Thermal correlation of the spin-½ XXZ model on the square-centred square–octagon lattice at T = 20

The infinite square-centred square–octagon lattice has sites A to E in each cell (x,y). The bonds are A–B, A–C, A–D, A–E(0,−1), B–C, B–D(−1,0), B–E, C–D, C–E, D–E and their translates, where a bare letter means cell 0. Each site has Pauli matrices X, Y, Z, and H is the sum of XᵢXⱼ + YᵢYⱼ + 3 ZᵢZⱼ over bonds. Bound ⟨Z₁Z₂⟩, where spin 1 is on A and spin 2 is on B, in any equilibrium state at temperature T = 20 that has all of H's symmetries.

Bounds are rounded outwards (lower ones down, upper ones up), unless marked "about". Gaps come from the printed numbers.

In equilibrium no local operator a can lower the free energy, which gives the energy–entropy balance ⟨a†[H,a]⟩/T ≥ ⟨a†a⟩ ln(⟨a†a⟩/⟨aa†⟩). The right side is convex, and so at least its tangent (1 + t)⟨a†a⟩ − c⟨aa†⟩ whenever c ≥ eᵗ.

Number the nearby sites 3 = C, 4 = D, 5 = E(0,−1), 6 = D(−1,0), 7 = E. Then [H, X₁] = −2iZ₁Y₂ + 6iY₁Z₂ − 2iZ₁Y₃ + 6iY₁Z₃ − 2iZ₁Y₄ + 6iY₁Z₄ − 2iZ₁Y₅ + 6iY₁Z₅ and [H, Z₁] = −2iY₁X₂ + 2iX₁Y₂ − 2iY₁X₃ + 2iX₁Y₃ − 2iY₁X₄ + 2iX₁Y₄ − 2iY₁X₅ + 2iX₁Y₅, and so on. Symmetry, with complex conjugation, reduces the averages needed below to m₁ = ⟨Z₁Z₂⟩, m₂ = ⟨X₁X₂⟩, m₃ = ⟨X₁X₃⟩, m₄ = ⟨X₁X₅⟩, m₅ = ⟨Z₁Z₅⟩, m₆ = ⟨X₂X₅⟩, m₇ = ⟨X₂X₄⟩, m₈ = ⟨Z₂Z₅⟩, m₉ = ⟨Z₂Z₄⟩ and m₁₀ = ⟨Z₁Z₃⟩. Each inequality is scaled to whole numbers.

For a lower bound:
a = X₂ + X₁ + iY₁Z₂ + iZ₁Y₂ has ⟨a†a⟩ = 4 − 4m₁ + 8m₂, ⟨aa†⟩ = 4 + 4m₁ and ⟨a†[H,a]⟩ = 16 − 40m₁ + 16m₂ − 32m₃ − 16m₄ − 24m₅ − 16m₆ − 16m₇ + 24m₈ + 24m₉, and with t = 1, c = 11/4 gives 19 + 85m₁ − 76m₂ − 8m₃ − 4m₄ − 6m₅ − 4m₆ − 4m₇ + 6m₈ + 6m₉ ≥ 0.
a = X₂ − X₁ − iY₁Z₂ + iZ₁Y₂ has ⟨a†a⟩ = 4 − 4m₁ − 8m₂, ⟨aa†⟩ = 4 + 4m₁ and ⟨a†[H,a]⟩ = 32 − 56m₁ − 80m₂ − 16m₄ − 24m₅ + 16m₆ + 16m₇ + 24m₈ + 24m₉, and with t = 1, c = 11/4 gives 23 + 81m₁ + 60m₂ − 4m₄ − 6m₅ + 4m₆ + 4m₇ + 6m₈ + 6m₉ ≥ 0.
The positive operator (1 − Z₂Z₅)(1 + Z₁Z₅) gives 1 − m₁ + m₅ − m₈ ≥ 0.
The positive operator (1 + X₂X₃)(1 + X₁X₃) gives 1 + m₂ + 2m₃ ≥ 0.
Added with weights 5, 6, 61, 18, these make 312 + 850m₁ − 2m₂ − 4m₃ − 44m₄ − 5m₅ + 4m₆ + 4m₇ + 5m₈ + 66m₉ ≥ 0. As no m exceeds 1 in size, m₁ ≥ −223/425, about −0.525.

For an upper bound:
a = X₂ − iZ₁Y₂ has ⟨a†a⟩ = 2 + 2m₁, ⟨aa†⟩ = 2 − 2m₁ and ⟨a†[H,a]⟩ = −12 − 24m₁ − 8m₂ − 8m₃ − 8m₄ − 12m₅ − 12m₈ − 12m₉ − 24m₁₀, and with t = 1/2, c = 5/3 gives −4 − 113m₁ − 6m₂ − 6m₃ − 6m₄ − 9m₅ − 9m₈ − 9m₉ − 18m₁₀ ≥ 0.
The positive operator (1 + Z₂Z₄)(1 − Z₁Z₄) gives 1 − 2m₁ + m₉ ≥ 0.
The positive operator (1 + Z₂Z₅)(1 + Z₁Z₅) gives 1 + m₁ + m₅ + m₈ ≥ 0.
The positive operator (1 + Z₂Z₃)(1 + Z₁Z₃) gives 1 + m₁ + 2m₁₀ ≥ 0.
The positive operator (1 + X₂X₃)(1 + X₁X₃) gives 1 + m₂ + 2m₃ ≥ 0.
Added with weights 1, 9, 9, 9, 3, these make 26 − 113m₁ − 3m₂ − 6m₄ ≥ 0. As no m exceeds 1 in size, m₁ ≤ 35/113, about 0.310.

Imposing this for every a on k connected sites, at 12 equally spaced t up to ±0.6875, with stationarity and positive density matrices on k + 1 sites, is a semidefinite program. Gaps are relative to the size of a 14-site cluster's uncertified −0.14.
k | shapes of k sites | unknown averages | m₁ ≥ | m₁ ≤ | gap | time
1 | 2 | 6 | −1.000 | 1.000 | 1429% | 0.2 s
2 | 3 | 12 | −0.391 | 0.010 | 286% | 0.3 s
3 | 5 | 126 | −0.241 | −0.061 | 129% | 4 s

At k = 3, the range is [−1.000, 1.000] without the balance inequalities, [−0.593, −0.046] with only the negative t, [−0.241, −0.056] with only the positive t, and [−0.251, −0.060] with four t up to ±0.5625. Leaving out stationarity changes neither end by as much as 0.001. At other temperatures, with the t spaced to suit, it is [−0.042, −0.031] at T = 80, [−0.094, −0.051] at T = 40, [−0.615, −0.005] at T = 10 and [−0.922, 0.153] at T = 5.